Handy–Bessis bounds for a superconducting island with Josephson energy −12 cos φ − 2 cos 2φ + 4 cos 3φ

A superconducting island has H = 4n² + V in units of its charging energy e²/2C, with V = −12 cos φ − 2 cos 2φ + 4 cos 3φ. The phase φ has period 2π, and n = −i d/dφ counts Cooper pairs, with no cut-off. V has local minima of −11.6 at φ ≈ ±0.651; a local minimum of 6.00 at φ = π; a local maximum of −10.0 at φ = 0; local maxima of 11.5 at φ ≈ ±2.25. Bound the lowest level, E₀.

Bounds, including derived ones, are rounded outwards (lower ones down, upper ones up). Widths come from the printed numbers.

The lowest state has no node, so cₜ = ∫ψ cos tφ dφ are the moments of a positive measure. For a test function h, (H − E)h = R with
  R = −4h″ + (−12 cos φ − 2 cos 2φ + 4 cos 3φ − E)h.
At E = E₀, ∫Rψ dφ = 0. Taking h = cos tφ gives
  2cₜ₊₃ − cₜ₊₂ − 6cₜ₊₁ + [4t² − E]cₜ − 6cₜ₋₁ − cₜ₋₂ + 2cₜ₋₃ = 0
With c₀ = 1, in terms of E, c₁ and c₂,
  c₃ = 0.25E + 3c₁ + 0.5c₂
  c₄ = 3 + 0.125E + 0.5Ec₁ + 2.25c₂
  c₅ = (32 + 13E + 176c₁ + 4Ec₁ − 86c₂ + 8Ec₂)/16
  c₆ = (288 − 119E + 4E² − 1536c₁ + 100Ec₁ − 62c₂ + 16Ec₂)/32
  c₇ = (−5472 − 75E + 8E² + 1088c₁ − 876Ec₁ + 16E²c₁ − 5574c₂ + 184Ec₂)/64

Their Toeplitz matrix must be positive. Where that fails, some h has R > 0, which the integral above forbids at E₀. At E = −10.3,
  h = 1.5 + cos φ
  h″ = −cos φ
  R = 9.45 − 4.7 cos φ − 7 cos 2φ + 5 cos 3φ + 2 cos 4φ
R is positive, with minimum 0.24 at φ ≈ ±0.680. As h > 0 too, the local energy E + R/h exceeds E, and E₀ > −10.3 (Barta).
At E = −7.76,
  h = 145.3 + 176 cos φ + 40.6 cos 2φ − 4 cos 3φ − 5 cos 4φ − cos 5φ
  h″ = −176 cos φ − 162.4 cos 2φ + 36 cos 3φ + 80 cos 4φ + 25 cos 5φ
  R = 22.928 − 18.24 cos φ − 2.944 cos 2φ + 17.56 cos 3φ − 17.4 cos 4φ + 7.44 cos 5φ + 3 cos 6φ − 9 cos 7φ − 2 cos 8φ
R is positive, with minimum 0.98 at φ ≈ ±0.828. Also h > 0, so E₀ > −7.76.
At E = −6,
  h = −295 − 450 cos φ − 100 cos 2φ + cos 3φ
  h″ = 450 cos φ + 400 cos 2φ − 9 cos 3φ
  R = 1032 − 111 cos φ + 184 cos 2φ − 88 cos 3φ − 806 cos 4φ − 201 cos 5φ + 2 cos 6φ
R is positive, with minimum 12 at φ = 0. Here h changes sign at φ ≈ ±2.19. Kept only where h < 0, so that hR < 0, the test function is a trial state of energy below E, so E₀ < −6.
At E = −7.67,
  h = −143 − 179 cos φ − 41 cos 2φ + 4 cos 3φ + 5 cos 4φ + cos 5φ
  h″ = 179 cos φ + 164 cos 2φ − 36 cos 3φ − 80 cos 4φ − 25 cos 5φ
  R = 26.19 − 23.93 cos φ + 4.53 cos 2φ − 3.32 cos 3φ + 11.35 cos 4φ − 8.33 cos 5φ − 3 cos 6φ + 9 cos 7φ + 2 cos 8φ
R is positive, with minimum 0.96 at φ ≈ ±0.408. Here h < 0, so the local energy E + R/h is below E, and E₀ < −7.67.
The table has the best bounds found as more moments are used, each with an exactly checked h. Diagonalization guides the search for E. The interval's width is relative to the first excitation energy, E₁ − E₀ ≈ 8.10.

moments up to | largest parity block | E₀ | width | seconds
harmonic 4 | 3 | [−10.1, 2.1] | 1.5 | 0.04
harmonic 6 | 4 | [−8.7, −6.3] | 0.30 | 0.04
harmonic 8 | 5 | [−7.751, −7.682] | 0.0085 | 0.05
harmonic 10 | 6 | [−7.7215, −7.7114] | 0.0012 | 0.06
harmonic 12 | 7 | [−7.71663, −7.71619] | 5.4×10⁻⁵ | 0.07
harmonic 14 | 8 | [−7.7164077, −7.7164051] | 3.2×10⁻⁷ | 0.08
harmonic 16 | 9 | [−7.71640658, −7.71640624] | 4.2×10⁻⁸ | 0.1

E₀ is concave in the coefficient of cos 2φ in V, with slope ⟨cos 2φ⟩. The same method gives E₀ ≥ −7.8613596 at −2.4 and E₀ ≥ −7.5770872 at −1.6. The chords to E₀ ≤ −7.71640624 at −2 put ⟨cos 2φ⟩ in [0.348, 0.363], and diagonalization gives 0.355.

Let E* be the lowest level for V = −12 cos φ − 2 cos 2φ + 2 cos 3φ. With test functions h,
  R = −4h″ + (−12 cos φ − 2 cos 2φ + 2 cos 3φ − E)h
  cₜ₊₃ − cₜ₊₂ − 6cₜ₊₁ + [4t² − E]cₜ − 6cₜ₋₁ − cₜ₋₂ + cₜ₋₃ = 0
  c₃ = 0.5E + 6c₁ + c₂
  c₄ = 6 + 0.5E + 3c₁ + Ec₁ + 6c₂
  c₅ = 7 + 3.5E + 44c₁ + Ec₁ − 4c₂ + Ec₂
At E = −8.5,
  h = 650 + 700 cos φ + 200 cos 2φ + cos 3φ
  h″ = −700 cos φ − 800 cos 2φ − 9 cos 3φ
  R = 1126 − 751 cos φ + 94 cos 2φ − 555.5 cos 3φ + 494 cos 4φ + 199 cos 5φ + cos 6φ
R is positive, with minimum 96 at φ ≈ ±0.560. Also h > 0, so E* > −8.5.
At E = −7.9,
  h = −215.6 − 279 cos φ − 77 cos 2φ − 6.6 cos 3φ + 2 cos 4φ + cos 5φ
  h″ = 279 cos φ + 308 cos 2φ + 59.4 cos 3φ − 32 cos 4φ − 25 cos 5φ
  R = 41.16 − 60.3 cos φ + 24.5 cos 2φ + 7.06 cos 3φ − 24.6 cos 4φ + 25.5 cos 5φ − 14.6 cos 6φ + cos 7φ + cos 8φ
R is positive, with minimum 0.72 at φ = 0. Here h < 0, so the local energy E + R/h is below E, and E* < −7.9.
Moments up to harmonic 16 put E* in [−7.91859898, −7.91859896], and E* − E₀ in [−0.20219274, −0.20219238].